Frustrating spins 1 on a vertex-sharing pair of tetrahedra

All 7 sites have spin s = 1. H = Σ J Sᵢ·Sⱼ over 12 bonds:
J = 1 on 1–2, 1–4, 2–3, 3–4
J = −1 on 1–3, 4–5, 4–6, 4–7
J = x on 2–4, 5–6, 5–7, 6–7
As x rises from 0, bound the first point x* at which the ground state's total spin changes.

Bounds are rounded outwards (lower ones down, upper ones up), and the intercepts and slopes of the states' lines are rounded up. Percentages come from the printed bounds.

Write H = A + xB. For x ≤ 0, Lieb–Mattis applies to the sublattices {1,3} and {2,4,5,6,7}, of spins 2×1 = 2 and 5×1 = 5, so S = 3. Let E be the lowest energy with S = 3, and F that of the other 7 sectors. Certified diagonalization (<0.1 s) gives, at x = 0:
S | multiplets | energy ≥ | slope ⟨B⟩ ≤
0 | 36 | −7.001 | −1.999
1 | 91 | −7.602 | −1.015
2 | 105 | −8.403 | 0.967
3 | 84 | −9.277 | 3.950
4 | 49 | −8.143 | 3.878
5 | 21 | −6.367 | 3.807
6 | 6 | −3.684 | 3.870
The one sector left out has energy ≥ −0.001.

Split B into solvable pieces, with S(…) summing spins:
  0.5 S(5,6,7)² ≥ 0
  S₂·S₄ ≥ −1×(1 + 1) = −2
Subtract the squares' s(s+1) terms, 1.5×2 = 3. So B ≥ −2 − 3 = −5. By Weyl, F ≥ −8.403 − 5x while E's state at x = 0 gives E ≤ −9.276 + 3.95x, so x* ≥ 0.873/8.95 ≥ 0.0975.

E and F are concave, so they lie above their chords and below their states' lines ⟨A⟩ + x⟨B⟩. The spin holds while one of E's lines is under F's chords, and has changed once one of F's lines is under E's chords. A coarse scan first finds the spin changed at x = 0.5, so start there.
x = 0.5: E ≥ −7.313 with line −9.263 + 3.903x, and F ≥ −8.114 (S = 1) with line −7.596 − 1.033x.
  −9.276 + 3.95x minus F's chord is −0.873 at 0 and 0.813 at 0.5, so x* ≥ 0.5×0.873/1.686 ≥ 0.258.
  S = 2's line from x = 0, −8.402 + 0.967x, minus E's chord is 0.875 at 0 and −0.6055 at 0.5, so x* ≤ 0.5×0.875/1.4805 ≤ 0.296.
x = 0.28: E ≥ −8.174 with line −9.273 + 3.929x, and F ≥ −8.134 (S = 2) with line −8.399 + 0.952x.
  [0, 0.28] is safe: at worst, at 0.28, −8.172 < −8.134.
  −9.273 + 3.929x minus F's chord is −0.03888 at 0.28 and 0.8055 at 0.5, so x* ≥ 0.28 + 0.22×0.03888/0.84438 ≥ 0.2901.
  −8.399 + 0.952x minus E's chord is 0.04156 at 0.28 and −0.61 at 0.5, so x* ≤ 0.28 + 0.22×0.04156/0.65156 ≤ 0.2941.
x = 0.295: E ≥ −8.1148 with line −9.2733 + 3.9274x, and F ≥ −8.1194 (S = 2) with line −8.3996 + 0.9504x.
  −9.2733 + 3.9274x minus F's chord is −0.039628 at 0.28 and 0.004683 at 0.295, so x* ≥ 0.28 + 0.015×0.039628/0.044311 ≥ 0.2934.
  −8.3996 + 0.9504x minus E's chord is 0.040512 at 0.28 and −0.004432 at 0.295, so x* ≤ 0.28 + 0.015×0.040512/0.044944 ≤ 0.2936.

So 0.2934 ≤ x* ≤ 0.2936. The width is 0.068% of the lower end, and Weyl's bound reached 33% of that end. To first order in x, S = 2 would cross at (−8.403 + 9.277)/(3.95 − 0.967) ≈ 0.293. Classical spins start to cant near 0.333. Further diagonalization finds a ground state with S = 2 at x = 0.295; S = 1 at x = 0.5; S = 0 at x = 1; S = 0 or 1 (tied to rounding) at x = 1.5; S = 1 at x = 2; S = 1 or 2 (tied to rounding) at x = 3; S = 2 at x = 5 and 10.